Rydberg blockade on a king's graph with vacancies (16 atoms), at detuning Δ = 0

16 atoms sit on a square grid of spacing 1 (dots are empty):
  1  2  3  4  .
  5  6  7  8  9
  . 10  . 11 12
 13 14 15  . 16
A radius of 1.6 blockades 35 pairs. No such pair may be doubly excited. In units of half the Rabi frequency, H = −Σ σˣᵢ − Δk on the allowed configurations, where k counts excited atoms and Δ = 0. Bound the lowest energy E₀.

Bounds, including those on Hψ/ψ, ⟨k⟩ and the cliques' levels, are rounded outwards (lower ones down, upper ones up). Widths come from the printed bounds.

Keeping the blockade only inside the cliques {1,2,5,6}, {3,4,7,8}, {9,11,12}, {10,13,14}, {15}, {16} enlarges the space, which can only lower the energy. Each clique is then a superatom whose drive grows as √size, with lowest level −√4 = −2, −√3 > −1.733 and −√1 = −1, so E₀ ≥ −2×2 − 2×1.733 − 2×1 = −9.466.

Off-diagonal elements are ≤ 0, so E₀ ≥ min Hψ/ψ for any ψ > 0 (Barta). The N(k) configurations with k excitations leave at most F(k) atoms free to be excited. Take ψ = 0.6ᵏ. Then Hψ/ψ (last column) is lowest for an excited set that leaves the most free:
k | N | such a set | its free atoms | F | −k/0.6 − 0.6F ≥
0 | 1 | {} | {1…16} | 16 | −9.6
1 | 16 | {13} | {1…9,11,12,15,16} | 13 | −9.47
2 | 85 | {13,15} | {1…9,12,16} | 11 | −9.94
3 | 183 | {13,15,16} | {1…9} | 9 | −10.4
4 | 155 | {9,13,15,16} | {1,2,3,5,6,7} | 6 | −10.27
5 | 43 | {1,9,13,15,16} | {3,7} | 2 | −9.54
6 | 4 | {1,3,9,13,15,16} | {} | 0 | −10
So this ψ gives E₀ ≥ −10.40. From above, ψ = 0.55ᵏ weights the rows by N×0.3025ᵏ ≈ 1, 4.84, 7.78, 5.07, 1.30, 0.109, 0.00306. The unrounded weights give ⟨k⟩ ≥ 2.057, so E₀ ≤ −(2/0.55)⟨k⟩ ≤ −7.48.

Now let ψ be any function of k. Barta gives E₀ ≥ −10.08 if every ratio r(k) = ψ(k+1)/ψ(k) has F(k)r(k) ≤ 10.08 − k/r(k−1). Rounding each down:
  r(0) = 10.08/16 → 0.63
  r(1) = (10.08 − 1/0.63)/13 → 0.6532
  r(2) = (10.08 − 2/0.6532)/11 → 0.638
  r(3) = (10.08 − 3/0.638)/9 → 0.5975
  r(4) = (10.08 − 4/0.5975)/6 → 0.5642
  r(5) = (10.08 − 5/0.5642)/2 → 0.6089
and finally 10.08 − 6/0.6089 ≈ 0.23 ≥ 0. This is a tridiagonal eigenproblem with squared off-diagonals (k+1)F(k) = 16, 26, 33, 36, 30, 12. Rayleigh's upper bound replaces F(k) by its mean (k+1)N(k+1)/N(k), giving 16, 2²×85/16 ≈ 21.3, 3²×183/85 ≈ 19.4, 4²×155/183 ≈ 13.6, 5²×43/155 ≈ 6.94, 6²×4/43 ≈ 3.35.

Barta's and Rayleigh's bounds, each optimized separately, with parameters counted after symmetry and widths relative to the 7.7923 that driving provably gains:
  ψ(k), from the two tridiagonal eigenvalues (6 parameters): [−10.0771, −7.5120], 33%
  a factor per excited atom (16 parameters, 0.1 s): [−8.7896, −7.7625], 13%
  × a function of k (21 parameters, 0.1 s): [−8.4921, −7.7694], 9.3%
  × a factor per free atom (34 parameters, 0.3 s): [−7.8914, −7.7910], 1.3%
  × pair factors at distance 2 in the blockade graph (66 parameters, 0.6 s): [−7.8586, −7.7914], 0.86%
  eigenvector (all 487 configurations): [−7.7924, −7.7923]

Eigenvectors also give E₀ ≥ −7.2458 at Δ = −0.25 and −8.4103 at 0.25. By concavity in Δ, the ground state's ⟨k⟩ lies between 4(7.7923 − 7.2458) = 2.186 and 4(8.4103 − 7.7923) = 2.472.